The one-dimensional soft-Coulomb model of [Li–H]²⁺

Two electrons on a continuous line repel by w(r) = 1/√(r² + 1), in atomic units. Fixed nuclei of charges 3 and 1 at x = −0.75 and 0.75 attract each with v(x) = −3/√((x + 0.75)² + 1) − 1/√((x − 0.75)² + 1). E is the lowest singlet, and E′ the lowest triplet. Nuclear repulsion is not included.

Bounds, including those on v and orbital energies, are rounded outwards (lower ones down, upper ones up). Gaps come from the printed numbers.

Cutting the line at ±8 with Neumann conditions can only lower E, and v ≥ −0.524 outside. With one or two electrons out there, their repulsion dropped and the rest bounded as below, the energy is at least −2.950 − 0.524 = −3.474 or −2 × 0.524 = −1.048. So a lower bound for |x| < 8 holds on the whole line, up to −3.474.

At the nuclei, v(−0.75) = −3 − 1/√3.25 = −3.555 and v(0.75) = −3/√3.25 − 1 = −2.664. Inside the cuts, orbitals 1 to 5 have energies of at least −2.950, −2.005, −1.367, −0.961, −0.716. Dropping w gives E ≥ −2 × 2.950 = −5.900.

A preliminary trial state gives E ≤ −5.13. Bazley's inequality w ≥ P[P(w + c)⁻¹P]⁻¹P − c holds for any projection P and shift c > 0. If P keeps the orbital products with energy under the cutoff −5.13 + c, all others stay at or above −5.13, and a finite matrix gives the bound. For the orbitals (1,1) alone, ⟨w⟩ ≈ 0.788 would become 1/0.6835 − 0.7 ≈ 0.763 at c = 0.7. The cutoff −4.43 keeps (1,1) and (1,2), where 1/(w + 0.7) ≈ [[0.683, −0.010], [−0.010, 0.713]]. From unrounded entries and orbital energies, H becomes [[−5.136, 0.021], [0.021, −4.251]], which gives −5.137. The best trial state's main configurations in the first eight orbitals have these uncertified weights.
orbitals | energy | in that matrix's lowest state | in the best trial state
(1,1) | −2 × 2.950 = −5.900 | 0.9994 | 0.9882
(1,3) | −2.950 − 1.367 = −4.317 | left out | 0.0063
(2,2) | −2 × 2.005 = −4.010 | left out | 0.0039
(1,2) | −2.950 − 2.005 = −4.955 | 0.0006 | 0.0006
(1,5) | −2.950 − 0.716 = −3.666 | left out | 0.0003
all others | – | under 0.0005 | 0.0007

Rayleigh–Ritz with walls at ±8 gives upper bounds, and gaps are relative to w's effect, 0.770.
c | cutoff | Neumann states | lower | upper | gap
0.7 | −4.43 | 2 | −5.137 | −5.112 | 3.2%
1.5 | −3.63 | 6 | −5.1315 | −5.1280 | 0.45%
3 | −2.13 | 20 | −5.13031 | −5.12944 | 0.11%
5 | −0.13 | 62 | −5.13012 | −5.12993 | 0.025%
10 | 4.87 | 170 | −5.130078 | −5.130063 | 0.0019%
So −5.130078 ≤ E ≤ −5.130063. Removing one electron leaves [Li–H]³⁺ in [−2.94982, −2.94981], costing 2.180243 to 2.180268.

The same method encloses the other state.
state | bound without w (inside the cuts) | main orbitals and weight | lower | upper | minus E
lowest triplet | −4.955 | (1,2), 99% | −4.434113 | −4.434102 | [0.695950, 0.695976]

Moving the two nuclei gives:
distance | nuclear repulsion | that plus E | E′ − E
0.5 | 3w(0.5) = 2.6833 | [−2.86049, −2.86048] | [0.91895, 0.91897]
1 | 3w(1) = 2.1213 | [−3.23899, −3.23898] | [0.81419, 0.81421]
1.5 | 3w(1.5) = 1.6641006 | [−3.465978, −3.465962] | [0.695950, 0.695976]
2 | 3w(2) = 1.3416 | [−3.56793, −3.56792] | [0.60314, 0.60316]
3 | 3w(3) = 0.9487 | [−3.63828, −3.63827] | [0.53418, 0.53420]
The total falls at each step outwards.